Bounds on ground-state correlations in the spinless model with two repulsions on the anisotropic triangular lattice at n = 1/2

Spinless fermions move on an infinite two-dimensional lattice. The bond vectors, in the lattice basis, are of four types:
  α (sides): (1,0), (0,1), with t = 1, V = 1
  β (one diagonal): (1,1), with t = 0.7, V = 0.7
  γ (farther pairs): (1,−1), with t = 0, V = 0.5
  δ (farther pairs): (2,1), (1,2), with t = 0, V = 0.5
Each site has twelve bonds.

  H = Σ_bonds [−t T_ij + V q_i q_j],

with T_ij = c†_i c_j + h.c. and q_i = n_i − ½. There are n = 1/2 fermions per site, and e is the ground-state energy per site. What can be proved about ⟨q(01) q(10)⟩ and ⟨T(00,11)⟩ and about other local means, in any ground state averaged over the translations and point symmetries of H? Sites are named by position, so 10 is the site at (1,0).

Bounds and proved ranges are rounded outwards (lower ends down, upper ends up). Percentages and ratios come from the printed numbers.

The state's expectation values (moments) have the given density, and obey four more kinds of constraint. Minimizing and maximizing a mean over all symmetric moments that do so is a semidefinite program, whose dual certifies the range.

Positivity: ⟨O†O⟩ ≥ 0 for every O on one bond, and for all linear combinations of the following. Operators are taken from windows: those of radius 0 to 2, counted in bonds, around the sites 00 01 02 11 12 hold 5, 27 and 67 sites. The largest supplies c_i. That of radius 0 supplies n_i; c†_i c_j; c_i c_j; q_i c_j; q_i c_l. Here a pair i, j is a bond; l is two bonds from i. Adjoints are included. Positivity is also imposed for all O on the sites 00 01 02 10 11 12. These involve 578 moments and give e ≥ −1.130.

Energy: a ground state lies below every trial state. Uncorrelated sites, filled at random, have energy 0. A Hartree–Fock state with about equal densities on all sites gives e ≤ −0.984. Separate strips holding 3/4 of the bonds, in matrix-product states of bond dimension 50, give e ≤ −0.924. So the moments' energy is held below −0.984.

Stationarity: ⟨[H, O]⟩ = 0 for every number-conserving O. A search among O of low degree gave no independent equations with no new moments.

Stability: the state is a ground state of H − μN for some chemical potential μ, so ⟨O†[H − μN, O]⟩ ≥ 0. This is imposed for linear combinations of one-site operators from the window of radius 0. Since μ is unknown, they have to conserve N. For Hermitian O it is the sum rule ⟨[O, [H, O]]⟩ ≥ 0:
  O = q(00) gives 4⟨T(00,01)⟩ + 1.4⟨T(00,11)⟩ ≥ 0.

The table has the proved ranges as constraints are added, and then as some are weakened again.
constraints | ⟨q(01) q(10)⟩ | ⟨T(00,11)⟩ | seconds
single bonds and energy | −0.250 to 0.250 | −1.000 to 1.000 | <0.1
positivity and energy | −0.179 to 0.169 | −0.087 to 0.502 | 2
+ stationarity | −0.179 to 0.169 | −0.087 to 0.502 | 2
+ stability | −0.179 to 0.169 | −0.087 to 0.502 | 2
no energy ceiling | −0.250 to 0.250 | −0.443 to 0.654 | 2
no energy ceiling and no stability | −0.250 to 0.250 | −0.654 to 0.654 | 1
For ⟨q(01) q(10)⟩, stationarity leaves the range as it is. With no ceiling it is 1.4 times as wide. For ⟨T(00,11)⟩, stationarity leaves the range as it is. With no ceiling it is 1.9 times as wide, and there stability cuts 16% of the range.

With all constraints, the proved ranges are these, beside uncertified values.
mean | bonds apart | proved range | best trial state
⟨T(00,11)⟩ | 1 | −0.087 to 0.502 | 0.234
⟨T(00,01)⟩ | 1 | 0.187 to 0.413 | 0.369
⟨T(00,12)⟩ | 1 | −0.232 to 0.114 | −0.126
⟨T(01,10)⟩ | 1 | −0.356 to 0.220 | −0.094
⟨T(00,02)⟩ | 2 | −0.267 to 0.168 | −0.110
⟨q(01) q(10)⟩ | 1 | −0.179 to 0.169 | −0.002
⟨q(00) q(11)⟩ | 1 | −0.158 to 0.162 | −0.014
⟨q(00) q(01)⟩ | 1 | −0.185 to 0.014 | −0.034
⟨q(00) q(12)⟩ | 1 | −0.196 to 0.081 | −0.004
⟨q(00) q(02)⟩ | 2 | −0.117 to 0.191 | −0.003

The energy itself is known to 15% of the 0.984 gained over the uncorrelated sites: −1.130 ≤ e ≤ −0.984.